Exact dimer ground states of a spin-(½, ½, 1, 1, ½) chain with two dimers and a lone spin per cell

Each cell n ∈ ℤ has spins aₙ, bₙ, cₙ, dₙ and fₙ of lengths ½, ½, 1, 1 and ½ (ħ = 1), in that order. With Tₙ = aₙ + bₙ and Uₙ = cₙ + dₙ,

H = D + λV, D = Σₙ [0.5 Tₙ² + 0.5 Uₙ²], V = Σₙ [cₙ·Tₙ + fₙ·Uₙ₊₁ − aₙ·Uₙ + fₙ·Uₙ].

Singlets on these dimers have energy 0. Bracket the range −λ₋ ≤ λ ≤ λ₊ in which no state is lower.

Bounds are rounded outwards (lower ones down, upper ones up), but values after ≈ are rounded to the nearest. Percentages come from the printed bounds.

If C is a spin, or a sum of spins, outside a dimer of total spin T, and has length at most ℓ, then −r T²/2 ≤ C·T ≤ ℓ T²/2, with r = 1 for ℓ = ½ and ℓ + 1 otherwise, the triplet being the worst case. H ≥ 0 as long as each dimer's term in D pays for its terms in λV.

For λ > 0, the terms of V, grouped by dimer, obey cₙ·Tₙ ≥ −2 Tₙ²/2 and (fₙ₋₁ + fₙ)·Uₙ − aₙ·Uₙ ≥ −(2 + 1/2) Uₙ²/2, so λ₊ ≥ 2/5. H is also the sum of the translates of

0.5 T₂² + 0.5 U₂² + λ[c₂·T₂ + f₁·U₂ − a₂·U₂ + f₂·U₂],

which on f₁…f₂ first turns negative at |λ| = 0.4575 for total spin 0, 0.6413 for 1, 1.0007 for 2 and 3.4648 for 3 (and no sooner for any other), so λ₊ ≥ 0.457.

Any state with ⟨λV⟩ < 0 wins once |λ| > ⟨D⟩/|⟨V⟩|. Trial states that gained little or nothing are left out. As a product state that repeats every two cells, couple a₁ with b₁ to a singlet, so that ⟨a₁·b₁⟩ = −3/4; likewise a₂ with b₂; couple c₁ with d₁ to a singlet, so that ⟨c₁·d₁⟩ = −2; couple c₂ + f₂ (spin 3/2) with d₂ to total spin ½, pointing down, so that ⟨c₂·d₂⟩ = −5/3, ⟨d₂·f₂⟩ = −5/6, ⟨cᶻ₂⟩ = −5/9, ⟨fᶻ₂⟩ = −5/18 and ⟨dᶻ₂⟩ = 1/3; point f₁ up. Per cell this has ⟨D⟩ = 1/6 and ⟨V⟩ = −2/9, so λ₊ ≤ 3/4. The best state of a finite run, with singlets and unpolarized lone spins elsewhere, gives λ₊ ≤ 0.6986 on a₁…f₁ (total spin ½) and 0.4575 on f₁…f₂ (0). Sharing each term among its copies in a cluster, equally or optimally, gives these lower bounds on λ₊:

best cluster tried of each length | equal shares | optimized | short of 0.4575 by | time
f₁…f₂ | 0.4574 | 0.4574 | 0.022% | 0.02 s

So 0.4574 ≤ λ₊ ≤ 0.4575. The lower bound comes from the row f₁…f₂, and the upper from the finite run f₁…f₂, by separate certificates that are not printed.

For λ < 0, the terms of −V, grouped by dimer, obey −cₙ·Tₙ ≥ −Tₙ²/2 and aₙ·Uₙ − (fₙ₋₁ + fₙ)·Uₙ ≥ −(1 + 1) Uₙ²/2, so λ₋ ≥ 1/2. H is also the sum of the translates of

0.5 T₂² + 0.5 U₂² + λ[c₂·T₂ + f₁·U₂ − a₂·U₂ + f₂·U₂],

which on f₁…f₂ first turns negative at |λ| = 1.5320 for total spin 0, 1.0103 for 1, 0.6918 for 2 and 0.9894 for 3 (and no sooner for any other), so λ₋ ≥ 0.691.

As a product state that repeats every cell, couple a₁ + c₁ (spin 3/2) with d₁ to total spin ½, pointing up, so that ⟨a₁·d₁⟩ = −5/6, ⟨c₁·d₁⟩ = −5/3, ⟨aᶻ₁⟩ = 5/18, ⟨cᶻ₁⟩ = 5/9 and ⟨dᶻ₁⟩ = −1/3; point b₁, f₁ up. Per cell this has ⟨D⟩ = 11/9 and ⟨V⟩ = 4/3, so λ₋ ≤ 11/12 ≈ 0.9167. Finite runs give λ₋ ≤ 0.8517 on a₁…f₁ (total spin 3/2) and 0.6919 on f₁…f₂ (2). Clusters give these lower bounds on λ₋:

best cluster tried of each length | equal shares | optimized | short of 0.6919 by | time
f₁…f₂ | 0.6918 | 0.6918 | 0.014% | 0.03 s

So 0.6918 ≤ λ₋ ≤ 0.6919. The lower bound comes from the row f₁…f₂, and the upper from the finite run f₁…f₂, by separate certificates that are not printed.